Relaxation rate of a facilitated spin chain with a softened constraint

In equilibrium the sites of an infinite chain independently hold 0 or 1, with probabilities 1/4 and 3/4. Site i is redrawn at rate 1 if at least one of the sets {i + 1}, {i − 1, i + 3} and {i + 2, i + 3} holds only 1's, and at rate 1/20 otherwise. Bound the generator's gap Δ.

All bounds are rounded outwards (lower ones down, upper ones up). The percentage width comes from the printed bounds, as does the percentage after “at least”, which is rounded down.

Minus the generator is H = Σhᵢ, where hᵢ = g(1 − average over site i), and the rate g depends on the context, which is written with a dot for that site. Comparison with independent sites gives Δ ≥ 1/20.

On 2 free sites (in parentheses) between fixed ones, the nonzero blocks of H are
0(00,01,10,11)000 (and 2 more with this spectrum): [[6,−3,−3,0], [−1,61,0,−60], [−1,0,4,−3], [0,−20,−1,21]]/80, characteristic polynomial x(20x − 1)(1600x² − 1760x + 141), eigenvalues 0, 1/20, (22 − 7√7)/40, (22 + 7√7)/40
0(00,01,10,11)001 (and 1 more with this spectrum): [[6,−3,−3,0], [−1,61,0,−60], [−1,0,61,−60], [0,−20,−20,40]]/80, characteristic polynomial x(80x − 61)(80x² − 107x + 8), eigenvalues 0, 0.0795, 61/80, 1.26
0(00,01,10,11)011 (and 4 more with this spectrum): [[63,−60,−3,0], [−20,80,0,−60], [−1,0,61,−60], [0,−20,−20,40]]/80, characteristic polynomial x(x − 1)(80x² − 164x + 65), eigenvalues 0, (41 − √381)/40, 1, (41 + √381)/40
0(00,01,10,11)110 (and 4 more with this spectrum): [[6,−3,−3,0], [−1,4,0,−3], [−1,0,4,−3], [0,−1,−1,2]]/4, eigenvalues 0, 1 (×2), 2
1(00,01,10,11)010: [[63,−3,−60,0], [−1,61,0,−60], [−20,0,23,−3], [0,−20,−1,21]]/80, eigenvalues 0, 1/20, 1, 21/20

On 3 free sites, the slowest blocks of H are
0(000,001,010,011,100,101,110,111)000 (and 1 more with this spectrum): [[9,−3,−3,0,−3,0,0,0], [−1,64,0,−60,0,−3,0,0], [−1,0,64,−3,0,0,−60,0], [0,−20,−1,81,0,0,0,−60], [−1,0,0,0,7,−3,−3,0], [0,−1,0,0,−1,62,0,−60], [0,0,−20,0,−1,0,24,−3], [0,0,0,−20,0,−20,−1,41]]/80, eigenvalues 0, 1/20, (22 − 7√7)/40, 0.124, 0.550, …
0(000,001,010,011,100,101,110,111)010 (and 1 more with this spectrum): [[9,−3,−3,0,−3,0,0,0], [−1,64,0,−60,0,−3,0,0], [−1,0,64,−3,0,0,−60,0], [0,−20,−1,81,0,0,0,−60], [−1,0,0,0,64,−3,−60,0], [0,−1,0,0,−1,62,0,−60], [0,0,−20,0,−20,0,43,−3], [0,0,0,−20,0,−20,−1,41]]/80, eigenvalues 0, 1/20, 0.116, 0.549, 0.800, …

Upper bounds. A test function Σₓe^(ikx)uₓ gives Δ ≤ f/S, its Dirichlet form over its variance, per site. Below, [w] is 1 where the string w occurs and 0 elsewhere. For u = [0000] at k = 0, f sums probability × rate × |change|² over one direction of each move that contributes: 000(1→0)000 3/16384 × 1/80 × 16; 000(1→0)001 9/16384 × 1/80 × 9; 000(1→0)010 9/16384 × 1/80 × 4; 000(1→0)011 27/16384 × 1/4 × 4; 000(1→0)1 9/1024 × 1/4 × 1; 100(1→0)000 9/16384 × 1/80 × 9; 100(1→0)001 27/16384 × 1/80 × 4; 100(1→0)010 27/16384 × 1/80 × 1; 100(1→0)011 81/16384 × 1/4 × 1; 10(1→0)000 9/4096 × 1/80 × 4; 10(1→0)001 27/4096 × 1/80 × 1; 1(1→0)000 9/1024 × 1/80 × 1. S is the Fourier sum of the covariances at all distances, and both come from unrounded values. The best few distinct bounds from each length of string, with k the best multiple of π/2 or π/3 for each u:
u | mean | covariance at distance 0, 1, … | k | S | f | Δ ≤
[0] | 1/4 | 3/16 | 0 | 3/16 | 0.1743 | 0.930
[10] | 3/16 | 39/256, −9/256 | π | 57/256 | 0.21954 | 0.987
[11] | 9/16 | 63/256, 27/256 | 0 | 117/256 | 0.484 | 1.06
[000] | 1/64 | 63/4096, 15/4096, 3/4096 | 0 | 99/4096 | 0.0280 | 1.16
[101] | 9/64 | 495/4096, −81/4096, 27/4096 | π | 711/4096 | 0.174 | 1.01
[0000] | 1/256 | 255/65536, 63/65536, 15/65536, 3/65536 | 0 | 417/65536 | 0.00567 | 0.892
[00000] | 1/1024 | 0.000976, 0.000243, 0.0000601, 0.0000143, … | 0 | 0.001616 | 0.001479 | 0.916
[000000] | 1/4096 | 0.000244, 0.0000610, 0.0000152, 3.76×10⁻⁶, … | 0 | 0.000406 | 0.000385 | 0.949
Optimizing u on 2, 3, 7, 9 sites (2, 4, 64, 256 parameters, 0.5 s) gives Δ ≤ 0.902, 0.884, 0.650, 0.640 at k = 0.

Lower bounds. Let εₘ be the least nonzero level of m consecutive terms with the worst fixed boundary. Terms more than 3 apart commute, so their products are ≥ 0, and ‖h‖ ≤ 1. Squaring the block and adding its translates, as Knabe did, then gives Δ ≥ (mεₘ − 3²)/(m − 3), which no length below makes positive. More flexibly, a semidefinite program makes Σᵢⱼhᵢhⱼ/(m − |i − j|) − γΣhᵢ/m + Y⊗1 − 1⊗Y ≥ 0 on the block, where Y acts on the excited states of m − 1 terms, within each class of strings that they connect. Over all translates Y cancels and only distant products are missing, so H² ≥ γH and Δ ≥ γ.
m | largest matrix | εₘ ≥ | that boundary | unknowns in Y | γ | seconds
4 | 16 | 1/20 | 0…000 | 448 | 0.256 | 0.2
5 | 32 | 1/20 | 0…000 | 1920 | 0.328 | 2
6 | 64 | 1/20 | 0…000 | 7936 | 0.401 | 98
7 | 128 | 0.049999 | 0…000 | – | not run | 0.2
8 | 256 | 0.049999 | 0…000 | – | not run | 0.6

What mattered at m = 5. Each version of that inequality is limited by a worst block state (uncertified), whose products at distance 0, 1, … add up to about the best γ, in units of its energy. With Y = 0 it has ≈0, ≈0, ≈0, ≈0, 100% of its energy on successive terms (averaged over degenerate states), whereas Y forces equal shares.
version | % of its energy in the leading contexts | products by distance | γ
Y = 0 | 1·000: 37, 1·010: 37, 0·000: 13, 0·010: 13 | 0.0500, ≈0, ≈0, ≈0, ≈0 | 0.0499
no products beyond distance 3 | 0·000: 96, 0·100: 2, 1·000: 1, the rest: 1 | 0.077, 0.042, 0.066, 0.072 | 0.256
full | 0·000: 95, 0·100: 2, 1·000: 2, the rest: 1 | 0.081, 0.040, 0.065, 0.071, 0.072 | 0.328

So 0.401 ≤ Δ ≤ 0.640, a width of 37% of the upper bound. The level ε₈ ≤ 0.050001, with ≈0, ≈0, ≈0, ≈0, ≈0, ≈0, ≈0, 100% of its energy on successive terms (averaged over its degenerate states), lies at least 87% below Δ: the ends put it inside the bulk gap.